CO₂²¹⁺ as a scalene triangle, lowest π state: a lower bound from the local energy, built term by term

An electron moves around these fixed nuclei, with positions (x, y, z) in bohr:
  1: charge 6 at (−0.389, 0.036, 0)
  2: charge 8 at (0.021, 0.323, 0)
  3: charge 8 at (0.143, −0.337, 0)
E is the lowest level that is odd in z. In atomic units, without the constant repulsion between the nuclei, H = −∇²/2 + V, where V is the sum over the nuclei of −(charge)/(distance from the nucleus). The lowest such state is χ = z times a positive function, as it has no nodes beyond those that its symmetry forces. Since ∇²χ = 0, ∇²(χf) = χΔf, where Δf = ∇²f + 2∇χ·∇f/χ.
A variational calculation with many Gaussians gives E ≈ −30.642 (computed). The task is to prove a lower bound without a basis set.

Terms that are alike share a coefficient, and are written as sums:
  Σ is over all the nuclei
  Σ_A is over nucleus 1
  Σ_B is over nucleus 2
  Σ_C is over nucleus 3
  Σ_K is over the pair (1, 2), 0.50 apart
  Σ_L is over the pair (1, 3), 0.65 apart
  Σ_M is over the pair (2, 3), 0.67 apart
  Σ_T is over the triple (1, 2, 3)
Inside a sum, a, b and d are the electron's distances from the first, second and third nucleus. So |∇a| = 1 and Δa = 4/a, and c = ∇a·∇b is the cosine of the angle between the directions to the two nuclei. Also r² = x² + y² + z².

The local energy of φ = χ exp(−S) is
  W = Hφ/φ = V + ΔS/2 − |∇S|²/2.
For any state ψ of this symmetry, integration by parts gives ⟨ψ|H − W|ψ⟩ = ∫|∇ψ − ψ∇φ/φ|²/2 ≥ 0, so E ≥ inf W (Barta's inequality). Here S must be finite inside the region. It may have cusps, but no kink across a surface, which would add a delta function to W. W is concave in the coefficients of S, so optimizing them is a convex problem with one constraint for each configuration, and only a few constraints are active. Adding a multiple of f to S changes W at the rate Δf/2 − ∇S·∇f. It can raise the best bound by at most its coefficient times the sum of these rates, weighted by the active constraints' Lagrange multipliers. Limits are for ε → 0⁺. Where W diverges, the constraint is that its leading coefficient is not negative, and the rates are those of that coefficient. The rates use the printed coefficients. Multipliers and optimized values are only computed. The multipliers add up to 1, apart from those where W diverges, and negligible ones are left out. “Proved” means that W ≥ the bound was verified for all configurations by interval arithmetic on boxes, with 1/r as a coordinate far away, and with each pole bounded through its coefficient. Proved bounds are rounded down, and the gaps and their percentages come from the bounds and E as printed.

Start with S = α Σ_A(a) + β Σ_B(a) + γ Σ_C(a), a product of orbitals on all the nuclei. W's poles at the nuclei must not be negative, so α ≥ 3, β ≥ 4 and γ ≥ 4. But far away all the ∇a are parallel, so |∇S|² tends to at least 121, and the best bound is only −121/2. S needs each cusp only near its own nucleus.

Each new term comes from a scan of simple ones, with additive constants sized from the variational calculation. Every candidate in turn is added, with all the coefficients roughly optimized, and one is picked by how close its bound comes to the computed E, with a penalty for a long formula. The other candidates shown are sampled afterwards, favouring those that gain, but leaving out any that beat it or nearly tie. Pairs of the candidates shown are tried too, though some may be skipped. A pair is kept only if it looks clearly better than those tried that include the term picked and have no tiny coefficient. The search also tries dropping a term that it added earlier, or changing any additive constant in it. These tries are reported only when they are adopted.

Round 1. About 310 candidates are tried for a term δf, including these:
  f = ln(Σ(exp(−4a))), for which, with m for the sum, ∇m = Σ((−4 exp(−4a))∇a), Δm = Σ((16 − 16/a) exp(−4a)) and Δf = Δm/m − |∇m|²/m².
  f = ln(0.7 Σ_A(exp(−2a)) + Σ_B(exp(−2a)) + Σ_C(exp(−2a))).
  f = z²/(0.2 + r²)², Δf = 6/(0.2 + r²)² − 36z²/(0.2 + r²)³ + 24r²z²/(0.2 + r²)⁴.
  f = √(0.2 + r²), Δf = 5/√(0.2 + r²) − r²/((0.2 + r²)√(0.2 + r²)).
  f = √(0.5 + r²), Δf = 5/√(0.5 + r²) − r²/((0.5 + r²)√(0.5 + r²)).
With all the coefficients optimized again:
  f | best δ | bound
  ln(Σ(exp(−4a))) | −0.87 | −31.8
  ln(0.7 Σ_A(exp(−2a)) + Σ_B(exp(−2a)) + Σ_C(exp(−2a))) | −2.8 | −31.4
  z²/(0.2 + r²)² | no gain (meaning under about 1% of what is left to gain)
  √(0.2 + r²) | −9.0 | −33.9
  √(0.5 + r²) | −12 | −34.9
Keep ln(0.7 Σ_A(exp(−2a)) + Σ_B(exp(−2a)) + Σ_C(exp(−2a))), so that S = α Σ_A(a) + β Σ_B(a) + γ Σ_C(a) + δ ln(0.7 Σ_A(exp(−2a)) + Σ_B(exp(−2a)) + Σ_C(exp(−2a))).
With δ = −2.8, γ = 0.3, β = 0.55 and α = 0.33, E ≥ −31.41 is proved, which leaves a gap of 0.77 to the computed E.
At the optimum, the active constraints are:
  (1) (−0.11, 0.17, 0.36), 0.41 from nucleus 2: multiplier 0.9
  (2) (0.21, −0.5, 0), 0.18 from nucleus 3: multiplier 0.1

Round 2. About 290 candidates are tried for a term ηf, including these:
  f = ln(Σ(a)), for which, with m for the sum, ∇m = Σ((1)∇a), Δm = Σ(4/a) and Δf = Δm/m − |∇m|²/m².
  f = √(0.5 + r²).
  f = Σ_M(ln(a + b)), Δf = Σ_M(4/(a(a + b)) + 4/(b(a + b)) − 2(1 + c)/(a + b)²).
  f = Σ_K(ab/(0.1 + a + b)), Δf = Σ_K(4a/(b(0.1 + a + b)) + 4b/(a(0.1 + a + b)) + 2c/(0.1 + a + b) − 2a(3 + c)/(0.1 + a + b)² − 2b(3 + c)/(0.1 + a + b)² + 4ab(1 + c)/(0.1 + a + b)³).
With all the coefficients optimized again:
  f | rates at (1), (2) | weighted sum | best η | bound
  ln(Σ(a)) | −0.78, −2.9 | −0.99 | −0.28 | −31.12
  √(0.5 + r²) | 0.43, −1.5 | 0.24 | 1.9 | −31.01
  Σ_M(ln(a + b)) | −1.1, −1.4 | −1.1 | −0.24 | −31.12
  Σ_K(ab/(0.1 + a + b)) | −0.072, −2.0 | −0.26 | −0.38 | −31.34
Keep √(0.5 + r²), so that S = α Σ_A(a) + β Σ_B(a) + γ Σ_C(a) + δ ln(0.7 Σ_A(exp(−2a)) + Σ_B(exp(−2a)) + Σ_C(exp(−2a))) + η√(0.5 + r²).
With η = 1.9, δ = −3.4, γ = −0.67, β = −0.4 and α = −0.14, E ≥ −31.03 is proved, which leaves a gap of 0.39.

Round 3. About 280 candidates are tried for a term ζf, including these:
  f = ln(0.1 Σ_A(exp(−2a)) + Σ_B(exp(−2a)) + Σ_C(exp(−2a))).
  f = ln(Σ(1/(0.1 + a²))), for which, with m for the sum, ∇m = Σ((−2a/(0.1 + a²)²)∇a), Δm = Σ(8a²/(0.1 + a²)³ − 10/(0.1 + a²)²) and Δf = Δm/m − |∇m|²/m².
  f = x²/√(0.05 + r²), Δf = −9x²/((0.05 + r²)√(0.05 + r²)) + 3r²x²/((0.05 + r²)²√(0.05 + r²)) + 2/√(0.05 + r²).
  f = y/(0.5 + r²), Δf = 8r²y/(0.5 + r²)³ − 14y/(0.5 + r²)².
  f = x/√(0.2 + r²), Δf = 3r²x/((0.2 + r²)²√(0.2 + r²)) − 7x/((0.2 + r²)√(0.2 + r²)).
With all the coefficients optimized again:
  f | best ζ | bound
  ln(0.1 Σ_A(exp(−2a)) + Σ_B(exp(−2a)) + Σ_C(exp(−2a))) | −0.23 | −30.99
  ln(Σ(1/(0.1 + a²))) | 0.032 | −30.99
  x²/√(0.05 + r²) | 0.018 | −30.99
  y/(0.5 + r²) | −0.067 | −30.96
  x/√(0.2 + r²) | 0.16 | −30.85
Keep x/√(0.2 + r²), so that S = α Σ_A(a) + β Σ_B(a) + γ Σ_C(a) + δ ln(0.7 Σ_A(exp(−2a)) + Σ_B(exp(−2a)) + Σ_C(exp(−2a))) + η√(0.5 + r²) + ζx/√(0.2 + r²).
With ζ = 0.16, η = 2, δ = −3.32, γ = −0.53, β = −0.205 and α = −0.426, E ≥ −30.85 is proved, which leaves a gap of 0.21.
At the optimum, the active constraints are:
  (1) (−0.13, 0.28, 0.55), 0.57 from nucleus 2: multiplier 0.43
  (2) (−0.15, 0.06, 0.2), 0.31 from nucleus 1: multiplier 0.36
  (3) (0.33, 0.3, 0), 0.31 from nucleus 2: multiplier 0.13
  (4) (0.25, −0.46, 0), 0.16 from nucleus 3: multiplier 0.08

Round 4. About 270 candidates are tried for a term κf, including these:
  f = ln(Σ(1/(0.2 + a))), for which, with m for the sum, ∇m = Σ((−1/(0.2 + a)²)∇a), Δm = Σ(2/(0.2 + a)³ − 4/(a(0.2 + a)²)) and Δf = Δm/m − |∇m|²/m².
  f = Σ_T(abd/(a + b + d)²).
  f = x²/(0.05 + r²), Δf = 2/(0.05 + r²) − 18x²/(0.05 + r²)² + 8r²x²/(0.05 + r²)³.
  f = Σ_K(ab/(a + b)), Δf = Σ_K(4a/(b(a + b)) + 4b/(a(a + b)) + 2c/(a + b) − 2a(3 + c)/(a + b)² − 2b(3 + c)/(a + b)² + 4ab(1 + c)/(a + b)³).
  f = Σ_M((a − b)³), Δf = Σ_M(−12a²/b + 48a + 12b²/a − 48b − 12ac + 12bc).
With all the coefficients optimized again:
  f | rates at (1), (2), (3), (4) | weighted sum | best κ | bound
  ln(Σ(1/(0.2 + a))) | 3.58, −3.64, 1.47, −4.62 | 0.051 | no gain
  Σ_T(abd/(a + b + d)²) | −0.33, 0.16, −0.030, 0.79 | −0.025 | −0.20 | −30.843
  x²/(0.05 + r²) | 2.0, −1.9, −12, −2.4 | −1.6 | −0.0023 | −30.842
  Σ_K(ab/(a + b)) | −1.26, 1.24, 0.119, −1.98 | −0.24 | −0.12 | −30.829
  Σ_M((a − b)³) | −0.47, −0.99, −1.1, −12 | −1.7 | −0.050 | −30.791
Keep Σ_M((a − b)³), so that S = α Σ_A(a) + β Σ_B(a) + γ Σ_C(a) + δ ln(0.7 Σ_A(exp(−2a)) + Σ_B(exp(−2a)) + Σ_C(exp(−2a))) + η√(0.5 + r²) + ζx/√(0.2 + r²) + κ Σ_M((a − b)³).
With κ = −0.05, ζ = 0.16, η = 1.95, δ = −3.31, γ = −0.553, β = −0.15 and α = −0.408, E ≥ −30.796 is proved, which leaves a gap of 0.15.
At the optimum, the active constraints are:
  (1) (−0.13, 0.02, 0.21), 0.33 from nucleus 1: multiplier 0.38
  (2) (−0.26, 0.08, 0.62), 0.63 from nucleus 1: multiplier 0.27
  (3) (−0.02, 0.64, 0), 0.32 from nucleus 2: multiplier 0.14
  (4) (0.37, −0.37, 0), 0.23 from nucleus 3: multiplier 0.11
  (5) (0.35, 0.3, 0), 0.33 from nucleus 2: multiplier 0.1

Round 5. About 270 candidates are tried for a term νf, including these:
  f = Σ_L(1/(a + b)), Δf = Σ_L(−4/(a(a + b)²) − 4/(b(a + b)²) + 4(1 + c)/(a + b)³).
  f = ln(Σ_A(exp(−4a)) + 2 Σ_B(exp(−4a)) + Σ_C(exp(−4a))).
  f = Σ_T(ln(a + b + d)).
  f = ln(0.2 + r²), Δf = 10/(0.2 + r²) − 4r²/(0.2 + r²)².
  f = y²/(0.05 + r²), Δf = 2/(0.05 + r²) − 18y²/(0.05 + r²)² + 8r²y²/(0.05 + r²)³.
The rates are left out, because not all their weighted sums are reliable.
With all the coefficients optimized again:
  f | best ν | bound
  Σ_L(1/(a + b)) | −0.0083 | −30.786
  ln(Σ_A(exp(−4a)) + 2 Σ_B(exp(−4a)) + Σ_C(exp(−4a))) | 0.016 | −30.790
  Σ_T(ln(a + b + d)) | 0.044 | −30.782
  ln(0.2 + r²) | 0.045 | −30.771
  y²/(0.05 + r²) | 0.015 | −30.759
Keep y²/(0.05 + r²), so that S = α Σ_A(a) + β Σ_B(a) + γ Σ_C(a) + δ ln(0.7 Σ_A(exp(−2a)) + Σ_B(exp(−2a)) + Σ_C(exp(−2a))) + η√(0.5 + r²) + ζx/√(0.2 + r²) + κ Σ_M((a − b)³) + νy²/(0.05 + r²).
With ν = 0.015, κ = −0.04, ζ = 0.16, η = 1.98, δ = −3.36, γ = −0.609, β = −0.19 and α = −0.442, E ≥ −30.762 is proved, which leaves a gap of 0.12.
At the optimum, the active constraints with the largest multipliers are:
  (1) (−0.17, 0.01, 0.22), 0.31 from nucleus 1: multiplier 0.2
  (2) (−0.26, 0.07, 0.63), 0.64 from nucleus 1: multiplier 0.18
  (3) (−0.08, 0.66, 0), 0.35 from nucleus 2: multiplier 0.15
  (4) (0.01, 0.28, 0.42), 0.42 from nucleus 2: multiplier 0.13

Round 6. About 260 candidates are tried for a term τf, including these:
  f = Σ_B(√(0.05 + a²)), Δf = Σ_B(5/√(0.05 + a²) − a²/((0.05 + a²)√(0.05 + a²))).
  f = ln(Σ(1/(1 + a)⁴)), for which, with m for the sum, ∇m = Σ((−4/(1 + a)⁵)∇a), Δm = Σ(20/(1 + a)⁶ − 16/(a(1 + a)⁵)) and Δf = Δm/m − |∇m|²/m².
  f = Σ_M((a − b)²), Δf = Σ_M(20 − 8a/b − 8b/a − 4c).
  f = ln(Σ(1/(0.2 + a)⁴)), for which, with m for the sum, ∇m = Σ((−4/(0.2 + a)⁵)∇a), Δm = Σ(20/(0.2 + a)⁶ − 16/(a(0.2 + a)⁵)) and Δf = Δm/m − |∇m|²/m².
  f = y/(0.05 + r²), Δf = 8r²y/(0.05 + r²)³ − 14y/(0.05 + r²)².
  f = Σ_M(ab/(0.1 + a + b)), Δf = Σ_M(4a/(b(0.1 + a + b)) + 4b/(a(0.1 + a + b)) + 2c/(0.1 + a + b) − 2a(3 + c)/(0.1 + a + b)² − 2b(3 + c)/(0.1 + a + b)² + 4ab(1 + c)/(0.1 + a + b)³).
  f = ln(Σ_A(exp(−4a)) + Σ_B(exp(−4a)) + 5 Σ_C(exp(−4a))).
With all the coefficients optimized again:
  f | best τ | bound
  Σ_B(√(0.05 + a²)) | 0.19 | −30.736
  ln(Σ(1/(1 + a)⁴)) | 0.037 | −30.755
  Σ_M((a − b)²) | −0.016 | −30.757
  ln(Σ(1/(0.2 + a)⁴)) | 0.0041 | −30.753
  y/(0.05 + r²) | 0.00088 | −30.752
  Σ_M(ab/(0.1 + a + b)) | −0.21 | −30.751
  ln(Σ_A(exp(−4a)) + Σ_B(exp(−4a)) + 5 Σ_C(exp(−4a))) | 0.043 | −30.740
Keep Σ_B(√(0.05 + a²)), so that S = α Σ_A(a) + β Σ_B(a) + γ Σ_C(a) + δ ln(0.7 Σ_A(exp(−2a)) + Σ_B(exp(−2a)) + Σ_C(exp(−2a))) + η√(0.5 + r²) + ζx/√(0.2 + r²) + κ Σ_M((a − b)³) + νy²/(0.05 + r²) + τ Σ_B(√(0.05 + a²)).
With τ = 0.19, ν = 0.018, κ = −0.048, ζ = 0.16, η = 1.87, δ = −3.335, γ = −0.56, β = −0.321 and α = −0.42, E ≥ −30.74 is proved, which leaves a gap of 0.098.

In all, S = −0.42 Σ_A(a) − 0.321 Σ_B(a) − 0.56 Σ_C(a) − 3.335 ln(0.7 Σ_A(exp(−2a)) + Σ_B(exp(−2a)) + Σ_C(exp(−2a))) + 1.87√(0.5 + r²) + 0.16x/√(0.2 + r²) − 0.048 Σ_M((a − b)³) + 0.018y²/(0.05 + r²) + 0.19 Σ_B(√(0.05 + a²))
gives E ≥ −30.74. The gap is 0.32% of the binding energy, −E.